Stability against breakup of a biexciton with hole masses 3 and 1 and electron masses 5 and 1 in a plane

Four point charges move in a continuous plane, with H = Σ pᵢ²/2mᵢ + Σᵢ<ⱼ qᵢqⱼ/rᵢⱼ and ħ = 1. Particles 1 to 4 have charges −1, +1, +1, −1 and masses 5, 3, 1, 1. E is the bottom of the spectrum, at zero total momentum. Labels such as 12 name groups of particles. Is there a bound state, and by how much?

All bounds are rounded outwards (lower ones down, upper ones up), with T and the required −V rounded up. Percentages come from the printed numbers and, except the first trial function's, are rounded down.

By the HVZ theorem the continuum starts at the lowest breakup into two fragments. A trial energy proves binding only against lower bounds on those. A fragment with no attraction counts as 0, and a pair with attraction −g/r and ν = 1/mᵢ + 1/mⱼ has −2g²/ν. Triples are bounded below by a verified local energy (Barta) or by their pairs. Upper bounds come from Gaussians or from their own breakups. Rounded outwards:
12: g = 1, ν = 8/15, energy −3.75
13: g = 1, ν = 1.2, energy [−1.6667, −1.6666]
24: g = 1, ν = 4/3, energy −1.5
34: g = 1, ν = 2, energy −1
123: [−3.7592, −3.7500], not shown to be below its pair 12
124: [−3.7579, −3.7500], not shown to be below its pair 12
134: [−1.6883, −1.6782], at least 0.68% below its pair 13
234: [−1.5285, −1.5201], at least 1.3% below its pair 24

The breakups are:
fragments | their charges | energy
12 + 34 | 0, 0 | −4.75
124 + 3 | −1, +1 | [−3.7579, −3.7500]
123 + 4 | +1, −1 | [−3.7592, −3.7500]
13 + 24 | 0, 0 | [−3.1667, −3.1666]
134 + 2 | −1, +1 | [−1.6883, −1.6782]
234 + 1 | +1, −1 | [−1.5285, −1.5201]
14 + 23 | −2, +2 | 0
The lowest is 12 + 34.

A first trial function is exp(−Σ aᵢⱼrᵢⱼ²), with a₁₂ = 5.5, a₁₃ = 0.0073, a₂₄ = 0.0060, a₃₄ = 0.39 and the rest zero. Its kinetic energy is Σaν ≈ (5.5 × 8/15 + 0.0073 × 1.2 + 0.0060 × 4/3 + 0.39 × 2) ≈ 3.73. Each ⟨1/r⟩ is √(2π/Ω), where Ω is the pair's resistance in a network of conductances aᵢⱼ: Ω₁₂ = 0.1817, Ω₁₃ = 75.74, Ω₁₄ = 75.99, Ω₂₃ = 75.76, Ω₂₄ = 76.01, Ω₃₄ = 2.543. The potential energy is −5.880 − 0.2880 + 0.2875 + 0.2880 − 0.2875 − 1.572 ≈ −7.45. The total, about −3.72, is 22% short of −4.7500.

Sums of such Gaussians, with every aᵢⱼ locally optimized as a random search adds terms, under a growing cap on their widths, give in ball arithmetic the upper bounds U. Margins are relative, and rounded down.
Gaussians | U | margin below −4.7500 | seconds
1 | −3.72 | −21.7% | 0.04
3 | −4.49 | −5.48% | 0.2
8 | −4.71 | −0.843% | 0.4
20 | −4.7465 | −0.0737% | 0.9
60 | −4.7700 | 0.421% | 1.9
200 | −4.7736 | 0.496% | 7.7

U first passes −4.7500 with 60 Gaussians. The system is bound, by at least 0.0236. A separate splitting of H into triples gives E ≥ −5.191, so the binding energy is at most 0.441.

In the last trial state (⟨1/r⟩ is rounded so as to raise the energy, and ⟨r⟩ is uncertified):
pairs | qᵢqⱼ | ⟨1/r⟩ | ⟨r⟩ | ⟨r⟩ of the pair alone
12 | −1 | 7.3231 | 0.278 | 0.267
13 | −1 | 0.96463 | 2.42 | 0.600
14 | +1 | 0.82334 | 2.44 | –
23 | +1 | 0.83532 | 2.44 | –
24 | −1 | 0.92930 | 2.44 | 0.667
34 | −1 | 1.9889 | 0.998 | 1.00
Its potential energy is thus V ≤ −9.5472, and its kinetic energy is found to be T ≤ 6.8524/m₁ + 6.8106/m₂ + 0.57309/m₃ + 0.55994/m₄. For other masses the same state, best dilated, gives E ≤ −V²/(4T). That proves binding if it's below each breakup whose fragments don't have opposite charges, since a 1/r tail binds any that do. For example:
change | T | E ≤ | those breakups ≥ | verdict
m₁ × 0.8 | 5.1164 | −4.453 | −4.429 (12 + 34) | bound
m₁ × 1.25 | 4.4997 | −5.064 | −5.055 (12 + 34) | bound
m₂ × 0.8 | 5.3413 | −4.266 | −4.244 (12 + 34) | bound
m₂ × 1.25 | 4.3197 | −5.275 | −5.286 (12 + 34) | undecided
m₃ × 0.8 | 4.9170 | −4.634 | −4.639 (12 + 34) | undecided
m₃ × 1.25 | 4.6591 | −4.890 | −4.862 (12 + 34) | bound
m₄ × 0.8 | 4.9137 | −4.637 | −4.639 (12 + 34) | undecided
m₄ × 1.25 | 4.6618 | −4.888 | −4.862 (12 + 34) | bound
At the original masses it's enough that −V ≥ 9.5238 > √(4 × 4.7738 × 4.7500). The repulsions add up to at most 1.659 and can only raise thresholds, so they could all be 1.4% stronger.